⁷⁶Sr in the p3/2–f5/2–p1/2–g9/2 shell model with a surface delta force

⁷⁶Sr is modelled as ten protons and ten neutrons outside an inert ⁵⁶Ni core, in the finite basis of the orbits 1p3/2, 0f5/2, 1p1/2 and 0g9/2 at ε = 0, 0.8, 1.1 and 3.5 MeV. They interact only through the surface delta force −4πA δ(Ω₁₂), with all radial integrals set to 1 and A = 0.4 MeV for pairs of isospin 0 and 0.25 MeV for isospin 1. Bound the ground-state energy E, the lowest of 2.2×10¹⁰ levels.

Bounds are rounded outwards (lower ones down, upper ones up). Gaps come from the printed numbers.

Some diagonal elements of the interaction V, in MeV:
f5/2–f5/2, J = 0…5: −0.75, −0.65, −0.17, −0.37, −0.07, −0.57
f5/2–p1/2, J = 2, 3: −0.32, −0.80 (T = 0) and −0.30, 0 (T = 1)
p1/2–p1/2, J = 0, 1: −0.25, −0.40
Between J = 0 pairs in p3/2, f5/2, p1/2, g9/2, V ≈ [−0.50, −0.61, −0.35, −0.79; −0.61, −0.75, −0.43, −0.97; −0.35, −0.43, −0.25, −0.56; −0.79, −0.97, −0.56, −1.25].

Average over all determinants of protons (p3/2)⁴ (f5/2)⁶, neutrons (p3/2)⁴ (f5/2)⁶. Pair counts times means of the unrounded V, isospin 0 then 1, are 10·(−0.480) + 18·(−0.167) for p3/2–p3/2, 24·(−0.600) + 72·(−0.125) for p3/2–f5/2 and 21·(−0.514) + 45·(−0.150) for f5/2–f5/2. With Σε = 9.6, this centroid, which E can't exceed, is about −39.15.

H is the sum over 190 pairs of V + (ε₁ + ε₂)/19, whose lowest eigenvalues, with their (J, T), are at least −3.010 (1⁺, 0), −2.558 (0⁺, 1), −1.679 (2⁻, 0), −1.580 (1⁺, 0), −1.549 (4⁻, 0), −1.423 (3⁺, 0) and −1.311 (2⁺, 0). So E ≥ 190·(−3.010) ≥ −571.90. By Yang's bound one pair state holds at most 20·26/(2·44) = 65/11 pairs, so filling the multiplets gives E ≥ (195/11)·(−3.010) + (195/11)·(−2.558) + (325/11)·(−1.679) + (195/11)·(−1.580) + (585/11)·(−1.549) + (455/11)·(−1.423) + (140/11)·(−1.311) ≥ −334.25.

Minimizing ⟨H⟩ over two-body density matrices that obey necessary conditions gives a lower bound. Coupled to good angular momentum, the matrix has 133 entries. D, Q and G require ⟨O†O⟩ ≥ 0 for O = aa, a†a† and a†a, and T1 and T2 require ⟨O†O + OO†⟩ ≥ 0 for a†a†a† and a†a†a, in blocks labelled by the rank, parity and isospin of O. Where a row's optimum clearly violates a block not yet imposed, one is named.
conditions | blocks, largest size | E ≥ | gap | violated eigenvalue | time
D | 26, 6 | −571.82 | 18856% | G(0⁺, 1): −11 | 50 ms
DQ | 52, 6 | −554.33 | 18234% | G(0⁺, 1): −9.0 | 0.2 s
DG | 58, 9 | −59.84 | 636% | Q(3⁺, 0): −0.11 | 0.2 s
DQG | 84, 9 | −59.60 | 628% | T1(1/2⁻, 1/2): −0.31 | 0.3 s
+T1 | 130, 34 | −57.29 | 546% | T2(1/2⁻, 1/2): −0.17 | 1 s
+T2 | 181, 102 | −50.48 | 303% | – | 9 s
From above, Hartree–Fock (0.3 s) gives −41.96. So −50.48 ≤ E ≤ −41.96 MeV, with the lower bound from the +T2 row, whose own certificate isn't printed. Gaps to that upper bound are shares of 2.81 MeV, the trial state's gain below the centroid, and include that state's own error.

In the trial state, the DQG certificate's squares make up its gap of 17.64 MeV (G 97%, D 2%, Q 1%). Of its 32 G blocks, these matter most. Listed, from unrounded values, are the lowest eigenvalue at the DQ optimum, the MeV lost if the block is dropped, its squares' value in the trial state, and the main transitions in its leading square.
block | eigenvalue | loss | value | transitions
(0⁺, 1) | −9.00 | 29 | 0.03 | 49% g9/2→g9/2, 26% f5/2→f5/2, 18% p3/2→p3/2
(1⁺, 0) | −8.53 | 7.6 | 0.51 | 58% g9/2→g9/2, 20% f5/2→f5/2, 20% p3/2→p3/2
(2⁺, 1) | −8.67 | 7.4 | 1.08 | 26% g9/2→g9/2, 18% f5/2→p1/2, 18% p1/2→p3/2
(1⁺, 1) | −7.31 | 6.4 | 0.28 | 34% g9/2→g9/2, 19% f5/2→f5/2, 18% f5/2→p3/2
(3⁺, 0) | −7.98 | 5.1 | 0.45 | 77% g9/2→g9/2, 9% f5/2→f5/2, 5% p3/2→p3/2
(2⁻, 1) | −6.02 | 4.0 | 2.69 | 78% g9/2→f5/2, 22% f5/2→g9/2
(4⁻, 1) | −5.44 | 2.4 | 3.86 | 33% g9/2→p1/2, 22% g9/2→p3/2, 17% g9/2→f5/2
(2⁻, 0) | −6.02 | 2.0 | 0.36 | 89% g9/2→f5/2, 11% f5/2→g9/2

The orbits' occupations (uncertified), and the number of pairs in the fullest J = 0 isotriplet, with I the total spin:
optimum | p3/2 | f5/2 | p1/2 | g9/2 | pairs | ⟨I²⟩
DQ | 4.00 | 6.00 | 2.00 | 8.00 | <0.001 | −4426.0
DQG | 4.66 | 6.68 | 1.82 | 6.84 | 4.65 | 5.4
+T1 | 5.22 | 7.41 | 2.14 | 5.23 | 3.94 | 2.3
+T2 | 6.43 | 8.35 | 2.35 | 2.87 | 3.19 | 13.9
Hartree–Fock | 7.37 | 10.08 | 2.55 | 0 | 2.62 | 14.9

With ⟨H⟩ ≤ −41.96 added, the last rung proves that the lowest state has, on average, 1.93 to 8.00 nucleons in p3/2, 3.00 to 11.99 in f5/2, 0.00 to 4.00 in p1/2 and 0.00 to 8.47 in g9/2.